The magnetization curve of the spin-(1, ½) Heisenberg dimerized J₁–J₂ chain

Each cell n ∈ ℤ has spins aₙ and bₙ of lengths 1 and ½ (ħ = 1), and

H = H₀ − h Sᶻ_total, with H₀ = Σₙ [aₙ·bₙ + 0.75 bₙ·aₙ₊₁ + 2 (aₙ·aₙ₊₁ + bₙ·bₙ₊₁)].

Bound M, the ground state's Sᶻ per cell, for h ≥ 0.

Bounds on energies, M and h are rounded outwards (lower ones down, upper ones up). Widths come from the printed bounds.

Let e(h) be the ground-state energy per cell. At h = 6, the translates of

K = −0.25 a₁·b₁ + 1.25 a₂·b₂ + 0.75 b₂·a₃ + a₁·a₂ + a₂·a₃ + 2 b₁·b₂ − 1.25 aᶻ₁ − 3.25 aᶻ₂ − 1.5 aᶻ₃ − 1.25 bᶻ₁ − 4.75 bᶻ₂

add up to H. The lowest sectors of K begin at −6.158 for total Sᶻ = 0 (26 states), −6.687 for 1 (22), −6.6962 for 2 (13) and −6.653 for 3 (5). So e(6) ≥ −6.697.

Below, L ≤ e comes in the same way from clusters of up to nine spins, with optimized weights. These are separate certificates, which are not printed, and L(6) = −6.529 improves on the bound from K. A matrix-product state with ⟨H₀⟩ ≤ ε and magnetization m (both rounded safely) gives e ≤ U = ε − hm, rounded up. Reversing all spins shows that M ≥ 0 for h > 0. A ground state at h is a trial state at h′, so (h′ − h)M ≤ U(h) − L(h′), and the best h′ on each side gives the last column. A cluster certificate proves M = 1.5 for h > 8.885.

h | ε | m | U | L | proved M
0 | −3.7591 | 0 | −3.7591 | −3.92 | within ±0.19
0.75 | −3.7323 | 0.0648 | −3.7809 | −3.947 | 0 to 0.28
1.5 | −3.6102 | 0.172 | −3.8682 | −4.03 | 0 to 0.39
2.25 | −3.3897 | 0.2895 | −4.041 | −4.196 | 0.06 to 0.50
3 | −3.0608 | 0.4145 | −4.3043 | −4.451 | 0.18 to 0.63
3.75 | −2.5938 | 0.5526 | −4.666 | −4.791 | 0.31 to 0.78
4.5 | −1.914 | 0.7168 | −5.1396 | −5.246 | 0.46 to 0.93
5.25 | −1.0589 | 0.8928 | −5.7461 | −5.837 | 0.66 to 1.05
6 | −0.392 | 1.0117 | −6.4622 | −6.529 | 0.83 to 1.15
6.75 | 0.2642 | 1.1148 | −7.2607 | −7.336 | 0.97 to 1.23
7.5 | 0.949 | 1.2109 | −8.1327 | −8.177 | 1.06 to 1.33
8.25 | 1.7536 | 1.3129 | −9.0778 | −9.128 | 1.20 to 1.40
9 | 3.375 | 1.5 | −10.125 | −10.125 | 1.5

The trial magnetization rises at every step of this grid until it saturates.

At h = 4.5, the rows 3.75 and 6 give (−4.791 + 5.1396)/0.75 ≤ M ≤ (−5.1396 + 6.529)/1.5. That interval depends on the cluster (a run of sites in the order a₁, b₁, a₂, …) as follows. The row a₁…a₃ beats the −6.697 of K on the same cluster, because K has simple weights in place of the optimal ones.

best of up to three clusters of each length, by the sum of both L | L(3.75) | L(6) | M(4.5) | width, as a part of saturation | time
a₁…b₂ | −5.51 | −7.068 | 0 to 1.29 | 86% | 0.06 s
a₁…a₃ | −5.191 | −6.646 | 0 to 1.01 | 67% | 0.09 s
a₁…b₃ | −5.07 | −6.646 | 0.09 to 1.01 | 61% | 0.1 s
a₁…a₄ | −4.914 | −6.597 | 0.30 to 0.98 | 45% | 0.7 s
a₁…b₄ | −4.86 | −6.595 | 0.37 to 0.98 | 41% | 1 s
first table (up to 9 spins) | −4.791 | −6.529 | 0.46 to 0.93 | 31% | 4 s

The rounded table can't prove an exactly flat plateau, but it limits how wide one can be. A state of magnetization M has ⟨H₀⟩ ≥ L + hM for every row of the first table. To be a ground state it must lie at or below every trial energy, which is possible only between the fields listed here for chosen values of M.

M | ⟨H₀⟩ ≥ | lowest h | highest h
0 | −3.92 | 0 | (−3.6102 + 3.92)/0.172 ≤ 1.81
1/2 | −2.916 | (−2.916 + 3.3897)/(0.5 − 0.2895) ≥ 2.25 | (−1.914 + 2.916)/(0.7168 − 0.5) ≤ 4.63
1 | −0.529 | (−0.529 + 1.0589)/(1 − 0.8928) ≥ 4.94 | (0.2642 + 0.529)/(1.1148 − 1) ≤ 6.91